Free energy of a spin-1/2 Heisenberg cluster on a Möbius ladder of 5 rungs

Quantum spins a, b, c, d, e, f, g, h, i, j of size 1/2 have H = ΣJ S·S′ = a·b + a·f + a·j + b·c + b·g + c·d + c·h + d·e + d·i + e·f + e·j + f·g + g·h + h·i + i·j. With ħ and Boltzmann's constant 1, bound F = −T ln Z at T = 1.

Bounds are rounded outwards (lower ones down, upper ones up), and the gaps between them come from the printed numbers.

There are 2¹⁰ = 1024 states. With X = S(S + 1) = 3/4, the means mₙ of Hⁿ over them are m₁ = 0, m₂ = ΣJ²XX′/3 = (15×(3/4)²)/3 = 45/16 and, with no triangles, m₃ = −ΣJ³XX′/6 = −(15×(3/4)²)/6 = −45/32. Exact integer traces give the next ones as 5625/256, −8475/256, 1166085/4096, −6364995/8192.

Adding angular momenta, b·(a + c + g) ≥ −5/4, f·(a + e + g) ≥ −5/4, j·(a + e + i) ≥ −5/4, d·(c + e + i) ≥ −5/4 and h·(c + g + i) ≥ −5/4, so H ≥ −25/4. Parallel spins give the ceiling 15/4.

Z/1024 is the mean over the spectrum of φ(x) = exp(−x), whose derivatives alternate in sign. A Gauss, Radau or Lobatto rule replaces the spectrum by a few weighted nodes with the same first K moments. It fixes none, one or both of those two ends as nodes, and the others are the roots of an orthogonal polynomial. By Hermite's remainder it overestimates Z if it has a node at −25/4, and otherwise underestimates it.
K = 2: Radau gives (9/134) φ(−25/4) + (125/134) φ(9/20) ≈ 34.79 + 0.59, so F ≥ −10.498.
   Radau gives (5/6) φ(−3/4) + (1/6) φ(15/4) ≈ 1.764 + 0.004, so F ≤ −7.501.
K = 3: Lobatto gives (63/2104) φ(−25/4) + 0.8578 φ(−3/11) + (53/472) φ(15/4) ≈ 15.51 + 1.13 + 0.003, so F ≥ −9.744.
   Gauss, from the roots of 16x² + 8x − 45, gives 0.4263 φ((−1 − √46)/4) + 0.5737 φ((−1 + √46)/4) ≈ 2.983 + 0.135, so F ≤ −8.068.
K = 4: Radau, from the roots of 848x² − 336x − 2043, gives 0.010307 φ(−25/4) + 0.53692 φ(−1.3666) + 0.4528 φ(1.763) ≈ 5.339 + 2.106 + 0.078, so F ≥ −8.950.
   Radau, from the roots of 112x² + 208x − 201, gives 0.26465 φ(−2.5586) + 0.6824 φ(0.7014) + (19/359) φ(15/4) ≈ 3.419 + 0.338 + 0.001, so F ≤ −8.255.
K = 5: Lobatto, from the roots of 68976x² + 62840x − 141585, gives 0.005407 φ(−25/4) + 0.36978 φ(−1.9589) + 0.5865 φ(1.048) + 0.03828 φ(15/4) ≈ 2.801 + 2.622 + 0.206 + 0.001, so F ≥ −8.660.
   Gauss, from the roots of 912x³ + 1240x² − 6505x − 2205, gives 0.12564 φ(−3.2994) + 0.60473 φ(−0.3237) + 0.26963 φ(2.263) ≈ 3.404 + 0.836 + 0.028, so F ≤ −8.382.
K = 6: Radau, from the roots of x³ − 0.078641x² − 6.5628x + 1.0474, gives 0.002828 φ(−25/4) + 0.21631 φ(−2.6002) + 0.5879 φ(0.1599) + 0.1930 φ(2.519) ≈ 1.465 + 2.913 + 0.501 + 0.016, so F ≥ −8.520.
   Radau, from the roots of x³ + 3.3470x² − 3.4419x − 5.9843, gives 0.065548 φ(−3.8375) + 0.4804 φ(−1.027) + 0.4291 φ(1.518) + 0.02500 φ(15/4) ≈ 3.042 + 1.342 + 0.094 + 0.001, so F ≤ −8.430.

Twenty traces took 0.8 s. Gaps are relative to −T ln 1024 − F, which is 1.53 at the last row's midpoint, and some odd K are skipped.
K | F ≥ | F ≤ | gap
6 | −8.520 | −8.430 | 5.9%
7 | −8.479 | −8.451 | 1.8%
8 | −8.4675 | −8.4600 | 0.49%
9 | −8.4640 | −8.4621 | 0.12%
10 | −8.46326 | −8.46284 | 0.027%
12 | −8.463006 | −8.462989 | 0.0011%
14 | −8.46299491 | −8.46299451 | 2.6×10⁻⁵%
For the lower bound at K = 6, the bond-by-bond floor −45/4 gives −9.075, and the floor −5.90 from a certified diagonalization gives −8.506.

The susceptibility has χT = tr M²e^(−H/T)/Z, with M = ΣSᶻ. The same rules bound that trace, on the spectrum weighted by M², and it is divided by the opposite bound on Z. The mean of M² over all states is ΣX/3 = 5/2, that of M²H is (2/9)ΣJXX′ = 15/8, and higher powers of H give 255/32, 1545/128, 30625/512, 215115/2048. With K = 12:
T | F ≥ | F ≤ | χT ≥ | χT ≤
4 | −28.091 | −28.090 | 2.061 | 2.062
2 | −14.613 | −14.612 | 1.682 | 1.683
1 | −8.464 | −8.462 | 1.100 | 1.101
1/2 | −6.337 | −6.328 | 0.45 | 0.47
1/4 | −6.05 | −5.89 | 0.06 | 0.40